Replacing the long-range repulsion in a C₁₂H₁₂ hydrocarbon with one square by a short-range lower bound

The molecule is C₁₂H₁₂, with the SMILES C=CC=CC=C1C(=C)C(=C)C1=C. Its 12 carbons, numbered in that order, have one π orbital each, and the 12 bonds are 1–2–…–8, 9–10, 11–12, 6–11, 7–9 and 9–11. The Hamiltonian is H = −Σ tᵢⱼhᵢⱼ + U Σ nᵢ↑nᵢ↓ + Σ Vᵢⱼ(nᵢ − 1)(nⱼ − 1), where hᵢⱼ = Σσ (c†ᵢσ cⱼσ + h.c.) hops along a bond. The hopping tᵢⱼ is 2.2 eV on 2–3, 4–5, 6–7, 6–11, 7–9 and 9–11, and 2.6 eV on the other bonds, with U = 11.13 eV. The geometry is idealized as flat, with bonds of 1.4 Å, regular rings, radial bonds from the rings and 120° angles in the chains; 1–2–3–4, 2–3–4–5, 3–4–5–6 and 4–5–6–11 are trans. The last sum has each pair of atoms once. At r Å apart, Vᵢⱼ is the Mataga–Nishimoto form U/(1 + Ur/14.4) rounded to 0.01 eV, which at the shortest distances gives 5.35 eV at 1.40 Å, 4.40 eV at 1.98 Å and 3.87 eV at 2.425 Å.

E₀ is the lowest energy of this finite Pariser–Parr–Pople model with 12 π electrons. How much of the repulsion can a short-range model keep, while staying below it as an operator?

Bounds are rounded outwards (lower ones down, upper ones up), and the uniform repulsion W is rounded down. Errors come from the printed numbers.

Up to one-body terms the repulsion is ½Σᵢⱼ Vᵢⱼnᵢnⱼ, with Vᵢᵢ = U. Some of its rows are:
atom 1: 11.13, 5.35, 3.87, 2.88, 2.34, 1.95, 1.79, 1.83, 1.56, 1.36, 1.65, 1.52
atom 2: 5.35, 11.13, 5.35, 3.87, 2.88, 2.34, 2.16, 2.22, 1.82, 1.56, 1.92, 1.72
atom 3: 3.87, 5.35, 11.13, 5.35, 3.87, 2.88, 2.49, 2.43, 2.09, 1.74, 2.29, 2.04
atom 4: 2.88, 3.87, 5.35, 11.13, 5.35, 3.87, 3.28, 3.13, 2.59, 2.09, 2.83, 2.38
atom 5: 2.34, 2.88, 3.87, 5.35, 11.13, 5.35, 3.71, 3.08, 3.08, 2.37, 3.71, 3.08
atom 6: 1.95, 2.34, 2.88, 3.87, 5.35, 11.13, 5.35, 3.71, 4.40, 3.08, 5.35, 3.71

Put xᵢ = nᵢ − 1, so that Σxᵢ = 0; all eigenvalues below are on such neutral vectors. If V − W is positive semidefinite on them, dropping ½x·(V − W)x can only lower the energy. This is Onsager's argument, and it leaves the repulsion W and a one-body potential. The simpler model's ground state, tried in the full H, also gives an upper bound. A uniform on-site W can be as large as V's least eigenvalue, 4.462 eV, whose charge pattern is (0.00006, 0.005, 0.02, −0.09, 0.23, −0.48, 0.46, −0.15, −0.45, 0.16, 0.46, −0.16). With W = 4.46 eV, the dropped term's mean in H's numerical ground state is spread over V's eigenvectors as follows.

eigenvalue v | ⟨x²⟩ along it | ½(v − 4.46)⟨x²⟩
4.462 | 0.5300 | 0.001
4.972 | 0.5279 | 0.135
5.144 | 0.4771 | 0.163
5.258 | 0.5041 | 0.201
5.594 | 0.4338 | 0.246
6.587 | 0.3971 | 0.422
7.323 | 0.2450 | 0.351
8.288 | 0.1421 | 0.272
10.231 | 0.0800 | 0.231
10.940 | 0.0975 | 0.316
18.081 | 0.0367 | 0.250

A small semidefinite program then chooses, for each of three ranges, a W that is positive semidefinite on neutral vectors and makes that mean nearly least, and V − W ⪰ 0 is checked exactly after rounding. The longest-ranged W is not shown. The table has each entry where some W isn't 0.

atom or pair | V | W on-site | W up to one bond
1 | 11.13 | 7.17 | 7.48
2 | 11.13 | 3.86 | 6.40
3 | 11.13 | 5.46 | 5.25
4 | 11.13 | 4.75 | 5.75
5 | 11.13 | 4.79 | 6.44
6 | 11.13 | 4.60 | 5.23
7 | 11.13 | 3.38 | 5.93
8 | 11.13 | 6.80 | 7.50
9 | 11.13 | 4.12 | 5.40
10 | 11.13 | 6.15 | 7.01
11 | 11.13 | 3.67 | 6.10
12 | 11.13 | 6.25 | 7.66
1–2 | 5.35 | 0 | 1.31
2–3 | 5.35 | 0 | 0.53
3–4 | 5.35 | 0 | 0.24
4–5 | 5.35 | 0 | 0.92
5–6 | 5.35 | 0 | 0.65
6–7 | 5.35 | 0 | 0.40
6–11 | 5.35 | 0 | 0.44
7–8 | 5.35 | 0 | 1.36
7–9 | 5.35 | 0 | 0.42
9–10 | 5.35 | 0 | 0.74
9–11 | 5.35 | 0 | 0.49
11–12 | 5.35 | 0 | 1.39

Each interacting model's energy is certified by Barta's inequality in Lieb's cone of spin-reflection-positive states, in about 5.0 s. The best determinant found, which breaks spin symmetry with |n↑ − n↓| up to 0.64, gives −19.200 eV, which is 3.003 eV above the last row's upper bound. Errors are measured from that bound, as shares of this correlation energy.

W | largest eigenvalue of V − W | dropped term's mean in H's state | Σ⟨nᵢ↑nᵢ↓⟩ in the simpler model | E₀ ≥ | E₀ ≤ | lower bound's error
none (Hartree) | 18.08 | 10.329 | 3.00 | −36.394 | −18.072 | 473%
uniform on-site | 13.62 | 2.588 | 2.06 | −25.141 | −21.780 | 98%
on-site | 13.15 | 1.675 | 1.92 | −24.091 | −21.943 | 63%
up to one bond | 10.57 | 0.843 | 1.84 | −23.111 | −22.128 | 30%
up to two bonds | 6.53 | 0.352 | 1.78 | −22.570 | −22.188 | 12%
all of V | 0.00 | 0.000 | 1.74 | −22.204 | −22.203 | –

Cutting V off in the fluctuations x, while keeping the one-body potential, isn't safe. Taking U alone or U and the bonds' Vᵢⱼ as W leaves least eigenvalues of −6.67 and −7.56 eV in V − W, and gives energies of about −15.305 and −22.626 eV, the first of which is above E₀.